The order of the low levels of BeH₂⁴⁺ (line, R = 1.25 bohr)

Two electrons move in the continuum around fixed nuclei: Be, H(1) and H(2) lie on a line in that order, with spacing R, where R = 1.25. In atomic units Ĥ = h₁ + h₂ + 1/r₁₂, with h = −∇²/2 − 4/r_Be − 1/r_H(1) − 1/r_H(2). Energies omit the nuclear repulsion, 1/1.25 + 4/1.25 + 4/2.5 = 5.6. The point group is C∞v, of whose rotations about the z axis only multiples of 45° are used to sort the states. Levels are numbered 1¹Σ⁺, 2¹Σ⁺, … in each sector. How much of their order can be proved?

Bounds are rounded outwards (lower ones down, upper ones up). Gaps come from the printed numbers.

The states of h below −1.16 are counted by the eigenvalues above 1 of its Birman–Schwinger kernel. Expanding that in 1518 Sturmians, with a bound on the rest, shows that eigenvalue number 19 is at most 0.972, so there are only 18: 8×σ + 4×π + δ. Gaussian orbitals |i⟩ approximate those, and 7×σ + 3×π + δ more allow for correlation. Bounds on their residuals prove h ≥ Σ eᵢ|i⟩⟨i| − 1.16(1 − P), where P projects on all 33. These are the main ones used below, with their radius about the centre of charge, their mean inverse distance from each kind of centre (which shows where they sit) and their e:

orbital | √⟨r²⟩ | ⟨1/r_Be⟩ | ⟨1/r_H(1)⟩ | ⟨1/r_H(2)⟩ | e
1σ | 0.749 | 4.00 | 0.81 | 0.40 | −9.215
2σ | 1.07 | 0.98 | 1.56 | 0.72 | −3.919
1π | 1.34 | 1.04 | 0.72 | 0.41 | −3.069
3σ | 1.78 | 1.05 | 0.52 | 0.33 | −2.807
4σ | 1.9 | 0.67 | 0.80 | 1.20 | −2.501
2π | 2.1 | 0.58 | 0.64 | 0.54 | −1.908
5σ | 2.4 | 0.54 | 0.71 | 0.44 | −1.830

Without repulsion a configuration has its bare energy, the sum of its e. A state with an electron outside P is only known to lie above −9.215 − 1.16 = −10.375, a ceiling on every bound from these orbitals. Bazley's projection restores part of the repulsion: by Cauchy–Schwarz, 1/r₁₂ is at least the operator that is (Q r₁₂ Q)⁻¹ on a set Q of configurations and 0 elsewhere, so that replacement lowers every level. Here Q holds all 1089 products, and the true Ĥ in the same space gives upper bounds (12 s). Each gap is relative to the level's distance below the one-electron ion at −9.206.

level | leading configuration (uncertified) | its bare energy | lower | upper | gap
1¹Σ⁺ | (1σ)² 98% | −9.215 − 9.215 = −18.430 | −16.243 | −16.066 | 2.6%
1³Σ⁺ | 1σ 2σ 97% | −9.215 − 3.919 = −13.134 | −12.354 | −12.338 | 0.51%
2¹Σ⁺ | 1σ 2σ 93% | −9.215 − 3.919 = −13.134 | −12.273 | −12.240 | 1.1%
1³Π | 1σ 1π 95% | −9.215 − 3.069 = −12.284 | −11.421 | −11.400 | 0.96%
1¹Π | 1σ 1π 91% | −9.215 − 3.069 = −12.284 | −11.353 | −11.318 | 1.7%
2³Σ⁺ | 1σ 3σ 94% | −9.215 − 2.807 = −12.022 | −11.236 | −11.218 | 0.89%
3³Σ⁺ | 1σ 4σ 92% | −9.215 − 2.501 = −11.716 | −11.162 | −11.139 | 1.2%
3¹Σ⁺ | 1σ 3σ 86% | −9.215 − 2.807 = −12.022 | −11.146 | −11.113 | 1.7%
4¹Σ⁺ | 1σ 4σ 85% | −9.215 − 2.501 = −11.716 | −11.105 | −11.065 | 2.2%
2³Π | 1σ 2π 94% | −9.215 − 1.908 = −11.123 | −10.611 | −10.573 | 2.8%
2¹Π | 1σ 2π 90% | −9.215 − 1.908 = −11.123 | −10.595 | −10.550 | 3.3%
4³Σ⁺ | 1σ 5σ 94% | −9.215 − 1.830 = −11.045 | −10.563 | −10.529 | 2.6%
5¹Σ⁺ | 1σ 5σ 93% | −9.215 − 1.830 = −11.045 | −10.554 | −10.517 | 2.8%

The same calculation puts every other level at −10.400 or above, so exactly 5·1 + 2·2 + 4·3 + 2·6 = 33 states lie lower, counting each level's spin and spatial degeneracy. The proved order is 1¹Σ⁺ < 1³Σ⁺ < 2¹Σ⁺ < 1³Π < 1¹Π < 2³Σ⁺ < {3³Σ⁺, 3¹Σ⁺} < 4¹Σ⁺ < {2³Π, 2¹Π, 4³Σ⁺, 5¹Σ⁺}, with chains of overlapping enclosures in braces. Within braces, 2³Π lies below 4³Σ⁺ and 5¹Σ⁺.

Separate Temple–Lehmann bounds with correlated Gaussians narrow 1¹Σ⁺ to [−16.0754140, −16.0753957], 1³Σ⁺ to [−12.339598, −12.339397] and 1³Π to [−11.403839, −11.402943].

Where one configuration makes up at least half of both a triplet and a singlet of the same symmetry, the best of these enclosures test Hund's rule. The means are those of the pure configuration in each spin:

configuration | levels | ⟨r₁₂⟩ | ⟨1/r₁₂⟩ | singlet − triplet | lower level
1σ 2σ | 1³Σ⁺, 2¹Σ⁺ | 1.41, 1.36 | 0.834, 0.979 | [0.066397, 0.099598] | triplet
1σ 1π | 1³Π, 1¹Π | 1.28, 1.21 | 0.939, 1.09 | [0.049943, 0.085839] | triplet
1σ 3σ | 2³Σ⁺, 3¹Σ⁺ | 1.42, 1.38 | 0.845, 1.02 | [0.072, 0.123] | triplet
1σ 4σ | 3³Σ⁺, 4¹Σ⁺ | 2.20, 2.18 | 0.577, 0.657 | [0.034, 0.097] | triplet
1σ 2π | 2³Π, 2¹Π | 2.18, 2.17 | 0.556, 0.583 | [−0.022, 0.061] | undecided
1σ 5σ | 4³Σ⁺, 5¹Σ⁺ | 2.31, 2.31 | 0.526, 0.539 | [−0.025, 0.046] | undecided